The magnetization curve of the spin-½ Heisenberg chain of linked three-pointed stars

Each cell n ∈ ℤ has spins aₙ, bₙ, cₙ and dₙ of length ½ (ħ = 1), and

H = H₀ − h Sᶻ_total, with H₀ = Σₙ [aₙ·bₙ + bₙ·cₙ + bₙ·dₙ + dₙ·aₙ₊₁].

Bound M, the ground state's Sᶻ per cell, for h ≥ 0.

Bounds on energies, M and h are rounded outwards (lower ones down, upper ones up). Widths come from the printed bounds.

Let e(h) be the ground-state energy per cell. At h = 1.8, the translates of

K = 0.25 a₁·b₁ + 0.75 a₂·b₂ + b₁·c₁ + b₁·d₁ + d₁·a₂ − 0.25 aᶻ₁ − 1.55 aᶻ₂ − 1.25 bᶻ₁ − 0.55 bᶻ₂ − 1.8 cᶻ₁ − 1.8 dᶻ₁

add up to H. The lowest sectors of K begin at −2.610 for total Sᶻ = 0 (20 states), −2.947 for 1 (15), −2.9582 for 2 (6) and −2.6 for 3 (1). So e(1.8) ≥ −2.959.

Below, L ≤ e comes in the same way from clusters of up to ten spins, with the best added operator that cancels between translates. These are separate certificates, which are not printed, and L(1.8) = −2.9292 improves on the bound from K. A matrix-product state with ⟨H₀⟩ ≤ ε and magnetization m (both rounded safely) gives e ≤ U = ε − hm, rounded up. Reversing all spins shows that M ≥ 0 for h > 0. A ground state at h is a trial state at h′, so (h′ − h)M ≤ U(h) − L(h′), and the best h′ on each side gives the last column. A cluster certificate proves M = 2 for h > 2.281.

h | ε | m | U | L | proved M
0 | −1.7348 | 0 | −1.7348 | −1.7391 | within ±0.023
0.2 | −1.7348 | 0 | −1.7348 | −1.7393 | 0 to 0.11
0.4 | −1.6475 | 0.2394 | −1.7432 | −1.756 | 0.01 to 0.52
0.6 | −1.4969 | 0.5498 | −1.8267 | −1.846 | 0.35 to 0.75
0.8 | −1.3725 | 0.7281 | −1.9549 | −1.976 | 0.54 to 0.88
1 | −1.1262 | 1 | −2.1262 | −2.1295 | 0.75 to 1.01
1.2 | −1.1262 | 1 | −2.3262 | −2.3285 | 0.983 to 1.005
1.4 | −1.1262 | 1 | −2.5262 | −2.5282 | 0.991 to 1.008
1.6 | −1.1262 | 1 | −2.7262 | −2.7283 | 0.994 to 1.015
1.8 | −1.1262 | 1 | −2.9262 | −2.9292 | 0.99 to 1.12
2 | −0.6489 | 1.2443 | −3.1375 | −3.149 | 1.04 to 1.48
2.2 | 0.1162 | 1.6079 | −3.4211 | −3.432 | 1.36 to 1.90
2.4 | 1 | 2 | −3.8 | −3.8 | 2

The trial energy −1.7348 exceeds L(0.4) by at most 0.0212, so M ≤ 0.0212/(0.4 − h) below 0.4. For 0 < h ≤ 0.15, this keeps M within 0 to 0.085. The trial state at h = 0 has, averaged over n, ⟨aₙ·bₙ⟩ = −0.254, ⟨bₙ·cₙ⟩ = −0.608, ⟨bₙ·dₙ⟩ = −0.254 and ⟨dₙ·aₙ₊₁⟩ = −0.618.

The trial energy −1.1262 − h exceeds L(1) by at most 0.0033 and L(1.8) by at most 0.003, so 1 − 0.0033/(h − 1) ≤ M ≤ 1 + 0.003/(1.8 − h) in between. For 1.2 ≤ h ≤ 1.6, this keeps M within 0.983 to 1.015, where 1 is 1/2 of saturation. The trial state at h = 1 has, averaged over n, ⟨aᶻₙ⟩ = 0.354, ⟨bᶻₙ⟩ = −0.144, ⟨cᶻₙ⟩ = 0.436, ⟨dᶻₙ⟩ = 0.354, ⟨aₙ·bₙ⟩ = −0.432, ⟨bₙ·cₙ⟩ = −0.307, ⟨bₙ·dₙ⟩ = −0.432 and ⟨dₙ·aₙ₊₁⟩ = 0.045.

At h = 1.4, the rows 1 and 1.8 give (−2.1295 + 2.5262)/0.4 ≤ M ≤ (−2.5262 + 2.9292)/0.4. That interval depends on the cluster (a run of sites in the order a₁, b₁, c₁, d₁, a₂, …) as follows. The row a₁…b₂ beats the −2.959 of K on the same cluster, because K has only simple weights and no other added operator.

best of up to three clusters of each length, by the sum of both L | L(1) | L(1.8) | M(1.4) | width, as a part of saturation | time
a₁…a₂ | −2.228 | −3.009 | 0.74 to 1.21 | 24% | 0.07 s
a₁…b₂ | −2.195 | −2.941 | 0.82 to 1.04 | 11% | 0.09 s
c₁…a₃ | −2.163 | −2.958 | 0.90 to 1.08 | 9.0% | 0.2 s
b₁…a₃ | −2.14 | −2.939 | 0.965 to 1.032 | 3.4% | 0.4 s
a₁…a₃ | −2.1307 | −2.931 | 0.988 to 1.012 | 1.2% | 1 s
first table (up to 10 spins) | −2.1295 | −2.9292 | 0.991 to 1.008 | 0.85% | 7 s

The rounded table can't prove an exactly flat plateau, but it limits how wide one can be. A state of magnetization M has ⟨H₀⟩ ≥ L + hM for every row of the first table. To be a ground state it must lie at or below every trial energy, which is possible only between the fields listed here for chosen values of M.

M | ⟨H₀⟩ ≥ | lowest h | highest h
0 | −1.7391 | 0 | (−1.6475 + 1.7391)/0.2394 ≤ 0.39
1 | −1.1282 | (−1.1282 + 1.3725)/(1 − 0.7281) ≥ 0.89 | (−0.6489 + 1.1282)/(1.2443 − 1) ≤ 1.97